Random pinning in a harmonic hexagonal diamond lattice: the zero-point energy

Atoms of mass 1 on the infinite hexagonal diamond lattice (puckered honeycomb layers, joined by axial bonds) have one displacement x each. A site has 3 layer bonds and 1 axial bond. A bond costs ½K(x_i − x_j)², with K = 1 (layer) and 1 (axial), and each site has a tether ½x². Independently, with probability 2/3, each tether is removed.
Bound the quantum ground-state energy per atom, e, with ħ = 1.

Bounds and ranges, including those in percent, are rounded outwards (lower ends down, upper ends up). Gaps and other percentages come from the printed bounds.

Let ξ = 1 or 0 be the factor on a tether's stiffness, so that ξ_k = ⟨ξᵏ⟩ = 1/3 for every k ≥ 1. With D the force-constant matrix in mass-weighted coordinates, e = ½ tr √D per atom. This is 1.093184 to 1.093185 if every ξ = 1, and 0.961754 to 0.961808 if every ξ = 0. It is jointly concave in the ξ's and, as a trace norm, jointly convex in their square roots. By Jensen's inequality, the uniform crystal with ξ = 1/3 gives e ≤ 1.0085, and that with ξ = 1/9 = ⟨√ξ⟩² gives e ≥ 0.9778. Raising one ξ lowers D^(−1/2), and with it the slope of e in any other, so e is also concave in the probability. Two pure domains thus give e ≥ 1/3 × 1.093184 + 2/3 × 0.961754 ≥ 1.0055.

At most μ₀ = 1 mode per atom can have ω > 0. The moments μ_k = tr Dᵏ per atom are sums over closed walks on the atoms. Staying has the weight (4 + ξ)/m, and stepping along a bond −K/m. Using one tether j times brings a factor ξ_j:
μ₁ = 4 + ξ₁ = 13/3
μ₂ = 20 + 8ξ₁ + ξ₂ = 23
μ₃ = 112 + 60ξ₁ + 12ξ₂ + ξ₃ = 409/3
μ₄ = 668 + 448ξ₁ + 112ξ₂ + 8ξ₁² + 16ξ₃ + ξ₄ = 7751/9

Now 2e sums ω over the modes, and μ_k sums ω²ᵏ. By Hölder's inequality, e ≤ ½√(μ₀μ₁) ≤ 1.0409 and e ≥ ½√(μ₁³/μ₂) ≥ 0.9404. Polynomials that are nonnegative for ω ≥ 0 and have no odd power beyond ω, summed over the modes, do better:
(ω − 1.5)²(ω − 2.5)²(ω² + 8ω + 19.75) = ω⁶ − 20.75ω⁴ + 238.1875ω² − 480ω + 277.734375 ≥ 0, so 960e ≤ 277.734375μ₀ + 238.1875μ₁ − 20.75μ₂ + μ₃, or e ≤ 1.0094.
ω(ω − 2)²(ω − 2.5)²(404ω³ + 3636ω² + 11821ω + 14580) = 404ω⁸ − 8682ω⁶ + 72845.25ω⁴ − 360575ω² + 364500ω ≥ 0, so 729000e ≥ 360575μ₁ − 72845.25μ₂ + 8682μ₃ − 404μ₄, or e ≥ 0.9914.

Such polynomials with n double roots need the moments up to μ_2n, and the best roots are Gauss nodes. The moments are exact, from an expansion in the fluctuations of ξ with the listed number of terms.
n | μ_2n/μ_(2n−1) | terms | e ≥ | e ≤ | gap/upper bound | seconds from n − 1 to n
2 | 6.32 | 26 | 0.9947 | 1.0094 | 1.5% | 0.002
3 | 6.77 | 95 | 1.0029 | 1.0070 | 0.41% | 0.005
4 | 7.04 | 325 | 1.00511 | 1.00648 | 0.14% | 0.005
5 | 7.24 | 1089 | 1.00582 | 1.00635 | 0.053% | 0.01
6 | 7.40 | 3597 | 1.006097 | 1.006311 | 0.021% | 0.03
8 | 7.64 | 38224 | 1.006251 | 1.006293 | 0.0042% | 0.3
10 | 7.80 | 396038 | 1.006281 | 1.006291 | 0.00099% | 4
In all, 1.006281 ≤ e ≤ 1.006291.

The random mixture lies 0.067% to 0.073% above two pure domains. At other probabilities, with n = 10:
probability | μ₁ | μ₂ | e ≥ | e ≤ | excess over domains
0.1 | 4.9 | 28.1 | 1.080281 | 1.080282 | 0.021% to 0.023%
0.25 | 4.75 | 26.75 | 1.060848 | 1.060849 | 0.047% to 0.050%
0.5 | 4.5 | 24.5 | 1.028223 | 1.028227 | 0.070% to 0.074%
0.75 | 4.25 | 22.25 | 0.995240 | 0.995257 | 0.059% to 0.065%
0.9 | 4.1 | 20.9 | 0.975214 | 0.975263 | 0.02% to 0.04%